Anisotropic intensity-dependent Rabi model: lowest level of a sector

A doublet (σz = ±1, σ₊ = σ₋† = |↑⟩⟨↓|) couples to an untruncated oscillator a. In units of a's quantum,
H = a†a + 2.5σz + 0.25(a√(a†a)σ₊ + √(a†a)a†σ₋) + 0.6(√(a†a)a†σ₊ + a√(a†a)σ₋).
Enclose the lowest energy E among the states that H connects to |0,↓⟩ (no quanta).

Bounds are rounded outwards (lower ones down, upper ones up). Gaps, misses and percentage errors come from the printed numbers.

a√(a†a)σ₊ annihilates |0,↓⟩, and √(a†a)a†σ₊ and √(a†a)a†σ₋ alternately generate |0,↓⟩, |1,↑⟩, |2,↓⟩, |3,↑⟩, |4,↓⟩, …. In this chain d(n) = ⟨n|H|n⟩ and β(n) = ⟨n−1|H|n⟩², counting sites from 0.
|2j,↓⟩: d(2j) = 2j − 2.5, β(2j) = 0.0625(2j)².
|2j+1,↑⟩: d(2j+1) = (2j+1) + 2.5 = 2j + 3.5, β(2j+1) = 0.36(2j+1)².
Thus d = −2.5, 3.5, −0.5, 5.5, 1.5, 7.5, 3.5, 9.5, … and β = 0, 0.36, 0.25, 3.24, 1, 9, 2.25, 17.64, ….

For any weight q > 0, a link can lower the energy by at most qψ(n)² + (β/q)ψ(n−1)², by a completed square. So H ≥ diag R, with R(n) = d(n) − q(n) − β(n+1)/q(n+1) and q(0) = 0. The weights q(2j) = 0.5(2j) and q(2j+1) = 0.8(2j+1) give
R(2j) = 2j − 2.5 − 0.5(2j) − 0.45(2j+1) = 0.1j − 2.95,
R(2j+1) = 2j + 3.5 − 0.8(2j+1) − 0.125(2j+2) = 0.15j + 2.45.
So R = −2.95, 2.45, −2.85, 2.6, −2.75, … and E ≥ R(0) = −2.95.

Now keep sites 0 to 3 exact. For the tail, q(2j) = 0.25(2j) and q(2j+1) = 0.64(2j+1) give
R(2j) = 2j − 2.5 − 0.25(2j) − 0.5625(2j+1) = 0.375j − 3.0625,
R(2j+1) = 2j + 3.5 − 0.64(2j+1) − 0.25(2j+2) = 0.22j + 2.36.
Beyond site 3, R(n) ≥ R(4) = −2.3125 ≥ x = −2.5611, so there the pivots of H − x, eliminated inwards by p(n) = d(n) − x − β(n+1)/p(n+1), are at least q(n). From q(4) = 1, rounding down:
p(3): 8.0611 − 1/1 → 7.0611
p(2): 2.0611 − 3.24/7.0611 → 1.6022
p(1): 6.0611 − 0.25/1.6022 → 5.905
p(0): 0.0611 − 0.36/5.905 → 0.0001
All are positive, so E ≥ −2.5611. The state ψ = (100, −10, 3, −1) has Σψ² = 10110 and Σdψ² = −25000 + 350 − 4.5 + 5.5 = −24649, and the links subtract 2(1000√0.36 + 30√0.25 + 3√3.24) ≥ 1240.8, so ⟨H⟩ ≤ (−24649 − 1240.8)/10110 ≤ −2.5608.

The coupling lowers the level by S = d(0) − E ≈ 0.0609. Each row is a separate certificate, whose pivots keep more digits than the worked ones.
last site kept | lower (pivots) | upper (chain cut there) | gap/S | time
1 | −2.69 (tail) | −2.55 | 2.3 | 3 ms
2 | −2.5666 | −2.5606 | 0.099 | 3 ms
3 | −2.560967 | −2.560911 | 9.2e-4 | 3 ms
4 | −2.560954 | −2.560923 | 5.1e-4 | 3 ms
6 | −2.56092737 | −2.56092698 | 6.4e-6 | 5 ms
7 | −2.560927063 | −2.560927045 | 3.0e-7 | 4 ms
(tail): set by the least R further out.

The bound −2.95 misses by 639% of S, of which 14% is ⟨R⟩ − R(0) and 86% the dropped squares. Uncertified, ⟨a†a⟩ ≈ 0.0123 and ⟨σz⟩ ≈ −0.980.

Second-order perturbation theory about site 0 gives −2.5 − 0.36/6 ≈ −2.56000, which is too high by 1.5% of S. Fourth order adds (0.36/6²)(0.36/6 − 0.25/2) ≈ −0.00065, and the sum, −2.56065, is too high by 0.45% of S. Without the odd links (rotating-wave approximation) the lowest level is the unpaired |0,↓⟩, at −2.5, which is too high by 100% of S.